Four estimates tested against bounds for a lattice exciton on a triangle with a tail

The bonds ⟨ij⟩ are 1–2, 1–3, 2–3, 3–4. An electron hops with amplitude −t and a hole with −t′. They have energy U on the same site and V on bonded sites. On which side of the lowest eigenvalue E₀ do the usual estimates from three moments of a state φ fall?
  (a) t = 3; t′ = 4; U = −8; V = −1; φ is built from a configuration of lowest energy
  (b) t = 1; t′ = 2; U = −2; V = −1; φ is built from a configuration of lowest energy

Bounds are rounded outwards (lower ones down, upper ones up), while estimates and Ritz values are rounded to the nearest. Percentages come from the rounded numbers as printed.

(a) Let ψ depend on the particles' sites, in the order named. No off-diagonal element is positive, so by Perron–Frobenius some ground state is nonnegative and has every symmetry. Up to the site permutation (1 2), the amplitudes (with their weights) are ψ₁ on [1,1] (2), ψ₂ on [1,2] (2), ψ₃ on [1,3] (2), ψ₄ on [1,4] (2), ψ₅ on [3,1] (2), ψ₆ on [3,3] (1), ψ₇ on [3,4] (1), ψ₈ on [4,1] (2), ψ₉ on [4,3] (1), ψ₁₀ on [4,4] (1). The weight w counts the configurations that share an amplitude. H is symmetric for the squared norm Σ wψ², and ⟨H⟩ = Σ wψ(Hψ)/Σ wψ². On the amplitudes, H acts as
  (Hψ)₁ = −8ψ₁ − 7ψ₂ − 4ψ₃ − 3ψ₅
  (Hψ)₂ = −7ψ₁ − ψ₂ − 4ψ₃ − 3ψ₅
  (Hψ)₃ = −4ψ₁ − 4ψ₂ − 4ψ₃ − 4ψ₄ − 3ψ₆
  (Hψ)₄ = −4ψ₃ − 3ψ₄ − 3ψ₇
  (Hψ)₅ = −3ψ₁ − 3ψ₂ − 5ψ₅ − 4ψ₆ − 3ψ₈
  (Hψ)₆ = −6ψ₃ − 8ψ₅ − 8ψ₆ − 4ψ₇ − 3ψ₉
  (Hψ)₇ = −6ψ₄ − 4ψ₆ − ψ₇ − 3ψ₁₀
  (Hψ)₈ = −3ψ₅ − 4ψ₈ − 4ψ₉
  (Hψ)₉ = −3ψ₆ − 8ψ₈ − ψ₉ − 4ψ₁₀
  (Hψ)₁₀ = −3ψ₇ − 4ψ₉ − 8ψ₁₀

φ = (1, 0, 0, 0, 0, 0, 0, 0, 0, 0) has Hφ = (−8, −7, −4, 0, −3, 0, 0, 0, 0, 0) and H²φ = (138, 88, 76, 16, 60, 48, 0, 9, 0, 0). Its means of H, H² and H³ are −16/2, 276/2, −4408/2, so its energy is η = −8, with variance σ² = 74 and third central moment κ = 84. In the span of φ and Hφ, the Ritz values are η + y ± √(y² + σ²) with y = κ/(2σ²), here −275/37 ± √(441/1369 + 74) ≈ −16.053, 1.189, and φ's squared overlap with the lower state is p = [1 + y/√(y² + σ²)]/2 ≈ 0.533.

For any positive ψ, the lowest level is a weighted average of the entry-by-entry ratios Hψ/ψ, as the overlap of ψ with that nonnegative ground state shows. So the least ratio is a lower bound (Barta), while ⟨H⟩ is an upper bound. ψ = (44, 32, 36, 13, 37, 60, 20, 13, 19, 13) gives Hψ = (−831, −595, −680, −243, −692, −1129, −377, −239, −355, −240), with ratios of about −18.89, −18.59, −18.89, −18.69, −18.70, −18.82, −18.85, −18.38, −18.68, −18.46. The least gives E₀ ≥ −170/9 ≥ −18.8889, and ⟨H⟩ = (−73128 − 38080 − 48960 − 6318 − 51208 − 67740 − 7540 − 6214 − 6745 − 3120)/(3872 + 2048 + 2592 + 338 + 2738 + 3600 + 400 + 338 + 361 + 169) ≤ −18.7805.

Hence −18.8889 ≤ E₀ ≤ −18.7805, a gap of 1.0% of the trial energy's depth below the best unsymmetrized configuration (at −8). Numerically (uncertified) E₀ ≈ −18.7817, so the lower bound has 99% of the slack.

Set against that enclosure, the estimates from φ (with the Ritz values and p unrounded) are
  Weinstein, η − σ: −16.602, above E₀
  Temple, η − σ²/(β − η) with the upper Ritz value for β: −16.053, above E₀
  Davidson, which multiplies the lower Ritz value's gain on η by 2 − p: −19.815, below E₀
  connected moments, η − σ⁴/κ: −73.190, below E₀
Temple's formula has returned the lower Ritz value, an upper bound: it needs a β that is at most the second level. Weinstein's interval η ± σ always holds some level, but here not the lowest.

(b) Now
  (Hψ)₁ = −2ψ₁ − 3ψ₂ − 2ψ₃ − ψ₅
  (Hψ)₂ = −3ψ₁ − ψ₂ − 2ψ₃ − ψ₅
  (Hψ)₃ = −2ψ₁ − 2ψ₂ − 2ψ₃ − 2ψ₄ − ψ₆
  (Hψ)₄ = −2ψ₃ − ψ₄ − ψ₇
  (Hψ)₅ = −ψ₁ − ψ₂ − 3ψ₅ − 2ψ₆ − ψ₈
  (Hψ)₆ = −2ψ₃ − 4ψ₅ − 2ψ₆ − 2ψ₇ − ψ₉
  (Hψ)₇ = −2ψ₄ − 2ψ₆ − ψ₇ − ψ₁₀
  (Hψ)₈ = −ψ₅ − 2ψ₈ − 2ψ₉
  (Hψ)₉ = −ψ₆ − 4ψ₈ − ψ₉ − 2ψ₁₀
  (Hψ)₁₀ = −ψ₇ − 2ψ₉ − 2ψ₁₀

φ = (1, 0, 0, 0, 0, 0, 0, 0, 0, 0) has Hφ = (−2, −3, −2, 0, −1, 0, 0, 0, 0, 0) and H²φ = (18, 14, 14, 4, 8, 8, 0, 1, 0, 0). Its means of H, H² and H³ are −4/2, 36/2, −228/2, so η = −2, with σ² = 14 and κ = −22. The Ritz values are −39/14 ± √(121/196 + 14) ≈ −6.609, 1.038, and p ≈ 0.397.

ψ = (39, 35, 40, 15, 41, 54, 22, 14, 20, 11) gives Hψ = (−304, −273, −312, −117, −319, −416, −171, −109, −152, −84), with ratios of about −7.79, −7.8, −7.8, −7.8, −7.78, −7.70, −7.77, −7.79, −7.6, −7.64. The least gives E₀ ≥ −39/5 = −7.8, and ⟨H⟩ = (−23712 − 19110 − 24960 − 3510 − 26158 − 22464 − 3762 − 3052 − 3040 − 924)/(3042 + 2450 + 3200 + 450 + 3362 + 2916 + 484 + 392 + 400 + 121) ≤ −7.7714.

Hence −7.8 ≤ E₀ ≤ −7.7714, a gap of 0.50% of the trial energy's depth below the best unsymmetrized configuration (at −2). Numerically E₀ ≈ −7.7721, so the lower bound has 98% of the slack.

Set against that enclosure, the estimates from φ (with the Ritz values and p unrounded) are
  Weinstein: −5.742, above E₀
  Temple: −6.609, above E₀
  Davidson: −9.387, below E₀
  connected moments: 6.909, above E₀